Onsager's bound for Np²⁹⁺

In atomic units and in the continuum, 64 electrons around a fixed charge 93 have H = Σ (pᵢ²/2 − 93/rᵢ) + Σ 1/rᵢⱼ, with 2016 pairs. Bound the lowest energy E.

Final and intermediate bounds are rounded outwards (lower ones down, upper ones up), with their coefficients rounded in the safe direction. Gaps and percentages come from the printed numbers.

1. Bare shells. The repulsion is positive and can be dropped. The levels −8649/(2n²), with 2n² places each, fill as 2, 8, 18, 32, 4, so E ≥ −(8649/2)·(2 + 8/4 + 18/9 + 32/16 + 4/25) ≥ −35290.

2. Screened shells. Let v = δ/(e^(δr) − 1). Lowering the centrifugal 1/r² to v² + δv makes −93v solvable (Eckart), with levels −(93/n − nδ/2)²/2 for all ℓ < n. Once n²δ ≥ 186 a level counts as 0, which is higher. Their filled sum is at least
S = −(93 − δ/2)² − 4(93/2 − δ)² − 9(31 − 3δ/2)² − 16(93/4 − 2δ)² = −34596 + 2790δ − 177δ²/2, if δ ≥ 7.44, which unbinds n = 5 and leaves 4 of the 64 at zero energy.
A cloud with potential Q(1/r − v) turns p²/2 − 93/r into Q/93 of the screened operator plus 1 − Q/93 of the bare one, and each is filled separately.

3. Onsager's inequality. The kernel (1 − e^(−μr))/r < 1/r is positive definite, and completing its square about a potential u(r)/r with u(0) = 0 gives Σ 1/rᵢⱼ ≥ Σ u(rᵢ)/rᵢ − ½∫(u′² + u″²/μ²)dr − 32μ. For u = Q(1 − rv) the integral term is Q²(δ + δ³/(5μ²))(15 − π²)/36, and (15 − π²)/36 < 1/7. The best μ/δ is near (Q²/560)^(1/3). Here and below, the rows show the best Q from a scan of integers, and a few others.
Q = 32, μ = 1.2δ: E ≥ (32/93)S − (61/93)·35290 − (1024/7 + 1024/(35·1.2²) + 64·1.2/2)δ ≥ −35060 + 754.9δ − 30.46δ², at least −30390 for δ = 12.
Q = 48, μ = 1.6δ: E ≥ (16/31)S − (15/31)·35290 − (2304/7 + 2304/(35·1.6²) + 64·1.6/2)δ ≥ −34940 + 1033δ − 45.68δ², at least −29110 for δ = 11.
Q = 64, μ = 1.9δ: E ≥ (64/93)S − (29/93)·35290 − (4096/7 + 4096/(35·1.9²) + 64·1.9/2)δ ≥ −34820 + 1241δ − 60.91δ², at least −28510 for δ = 10.
Q = 74, μ = 2.1δ: E ≥ (74/93)S − (19/93)·35290 − (5476/7 + 5476/(35·2.1²) + 64·2.1/2)δ ≥ −34740 + 1335δ − 70.42δ², at least −28420 for δ = 9.5.

4. A trial state. For this bound, take the filling 1s² 2p⁶ 2s² 3d¹⁰ 3s² 3p⁶ 4f¹⁴ 4s² 4p⁶ 4d¹⁰ 5g⁴, which needn't be the atom's own. Average over determinants and drop exchange. By Newton's theorem each pair repels by at most ⟨1/r⟩ of its later member, so each subshell sees a point charge Z* and can be hydrogenic. Within a nodeless one there is a further factor 1 − C(4n, 2n)/16ⁿ, at most 5/8 for 1s, 0.73 for 2p, 0.78 for 3d, 0.81 for 4f and 0.83 for 5g. Some combination of hydrogenic 3d and 4d is orthogonal to the 3d already chosen, and serves as 4d with energy at most −Z*²/32; likewise for 2s, 3s, 3p, 4s and 4p.
1s²: Z* = 93 − 5/16 = 92.6875, energy −2·92.6875²/2 ≤ −8590
2p⁶: Z* = 93 − 2 − 2.5·0.73 = 89.175, energy −6·89.175²/8 ≤ −5964
2s²: Z* = 93 − 8 − 0.5 = 84.5, energy −2·84.5²/8 ≤ −1785
3d¹⁰: Z* = 93 − 10 − 4.5·0.78 = 79.49, energy −10·79.49²/18 ≤ −3510
3s²: Z* = 93 − 20 − 0.5 = 72.5, energy −2·72.5²/18 ≤ −584
3p⁶: Z* = 93 − 22 − 2.5 = 68.5, energy −6·68.5²/18 ≤ −1564
4f¹⁴: Z* = 93 − 28 − 6.5·0.81 = 59.735, energy −14·59.735²/32 ≤ −1561
4s²: Z* = 93 − 42 − 0.5 = 50.5, energy −2·50.5²/32 ≤ −159
4p⁶: Z* = 93 − 44 − 2.5 = 46.5, energy −6·46.5²/32 ≤ −405
4d¹⁰: Z* = 93 − 50 − 4.5 = 38.5, energy −10·38.5²/32 ≤ −463
5g⁴: Z* = 93 − 60 − 1.5·0.83 = 31.755, energy −4·31.755²/50 ≤ −80
The sum is −24665, and rounding up, E ≤ −24660.

Result: −28420 ≤ E ≤ −24660. Relative to the trial state's total binding, 24660, the gaps are 43.1% (no repulsion) and 15.2% (Onsager). Screening with Q = 74 closes 64.6% of the first gap.

Uncertified slack: at Q = 74 and δ = 9.5 the true one-particle levels are 1s² −3982, 2s² −765, 2p⁶ −760, 3s² −209, 3p⁶ −204, 3d¹⁰ −192, 4s² −57, 4p⁶ −53, 4d¹⁰ −45, 4f¹⁴ −31, 5s² −21, 5p² −19. They sum to about −19012, against (74/93)S − (19/93)·35290 ≈ −20003, so step 2 loses 991. A numerical mean field with exchange gives −25976, which is 1316 below the trial bound. That leaves 1453 of the gap 3760 to Onsager's step and that estimate's own error.

Rescaling step 1 shows that a state with kinetic energy T has a nuclear attraction of at most 2√(35290T). In the state of energy E, T = −E ≥ 24660 by the virial theorem, and the repulsion is the attraction less 2T. That falls with T here, so ⟨Σ 1/rᵢⱼ⟩ ≤ 2√(35290·24660) − 2·24660 ≤ 9690.

Second case. Onsager's bound for Sg⁴²⁺. 64 electrons around a fixed charge 106 have H = Σ (pᵢ²/2 − 106/rᵢ) + Σ 1/rᵢⱼ, with 2016 pairs.

1. Bare shells. The levels −5618/n², with 2n² places each, fill as 2, 8, 18, 32, 4, so E ≥ −5618·(2 + 8/4 + 18/9 + 32/16 + 4/25) ≥ −45850.

2. Screened shells. Their filled sum is at least
S = −(106 − δ/2)² − 4(53 − δ)² − 9(106/3 − 3δ/2)² − 16(53/2 − 2δ)² = −44944 + 3180δ − 177δ²/2, if δ ≥ 8.48, which unbinds n = 5 and leaves 4 of the 64 at zero energy.

3. Onsager's inequality. The kernel (1 − e^(−μr))/r < 1/r is positive definite, and completing its square about a potential u(r)/r with u(0) = 0 gives Σ 1/rᵢⱼ ≥ Σ u(rᵢ)/rᵢ − ½∫(u′² + u″²/μ²)dr − 32μ. The best μ/δ is near (Q²/560)^(1/3).
Q = 32, μ = 1.2δ: E ≥ (16/53)S − (37/53)·45850 − (1024/7 + 1024/(35·1.2²) + 64·1.2/2)δ ≥ −45580 + 754.9δ − 26.72δ², at least −40250 for δ = 14.
Q = 48, μ = 1.6δ: E ≥ (24/53)S − (29/53)·45850 − (2304/7 + 2304/(35·1.6²) + 64·1.6/2)δ ≥ −45440 + 1033δ − 40.08δ², at least −38790 for δ = 13.
Q = 64, μ = 1.9δ: E ≥ (32/53)S − (21/53)·45850 − (4096/7 + 4096/(35·1.9²) + 64·1.9/2)δ ≥ −45310 + 1241δ − 53.44δ², at least −38120 for δ = 12.
Q = 74, μ = 2.1δ: E ≥ (37/53)S − (16/53)·45850 − (5476/7 + 5476/(35·2.1²) + 64·2.1/2)δ ≥ −45220 + 1335δ − 61.79δ², at least −38020 for δ = 11.

4. A trial state.
1s²: Z* = 106 − 5/16 = 105.6875, energy −2·105.6875²/2 ≤ −11169
2p⁶: Z* = 106 − 2 − 2.5·0.73 = 102.175, energy −6·102.175²/8 ≤ −7829
2s²: Z* = 106 − 8 − 0.5 = 97.5, energy −2·97.5²/8 ≤ −2376
3d¹⁰: Z* = 106 − 10 − 4.5·0.78 = 92.49, energy −10·92.49²/18 ≤ −4752
3s²: Z* = 106 − 20 − 0.5 = 85.5, energy −2·85.5²/18 ≤ −812
3p⁶: Z* = 106 − 22 − 2.5 = 81.5, energy −6·81.5²/18 ≤ −2214
4f¹⁴: Z* = 106 − 28 − 6.5·0.81 = 72.735, energy −14·72.735²/32 ≤ −2314
4s²: Z* = 106 − 42 − 0.5 = 63.5, energy −2·63.5²/32 ≤ −252
4p⁶: Z* = 106 − 44 − 2.5 = 59.5, energy −6·59.5²/32 ≤ −663
4d¹⁰: Z* = 106 − 50 − 4.5 = 51.5, energy −10·51.5²/32 ≤ −828
5g⁴: Z* = 106 − 60 − 1.5·0.83 = 44.755, energy −4·44.755²/50 ≤ −160
The sum is −33369, and rounding up, E ≤ −33360.

Result: −38020 ≤ E ≤ −33360. Relative to the trial state's total binding, 33360, the gaps are 37.4% (no repulsion) and 14.0% (Onsager). Screening with Q = 74 closes 62.7% of the first gap.

Uncertified slack: at Q = 74 and δ = 11 the true one-particle levels are 1s² −5222, 2s² −1040, 2p⁶ −1033, 3s² −311, 3p⁶ −305, 3d¹⁰ −291, 4s² −105, 4p⁶ −100, 4d¹⁰ −90, 4f¹⁴ −74, 5s² −46, 5p² −43. They sum to about −27008, against (37/53)S − (16/53)·45850 ≈ −28273, so step 2 loses 1265. A numerical mean field with exchange gives −35013, which is 1653 below the trial bound. That leaves 1742 of the gap 4660 to Onsager's step and that estimate's own error.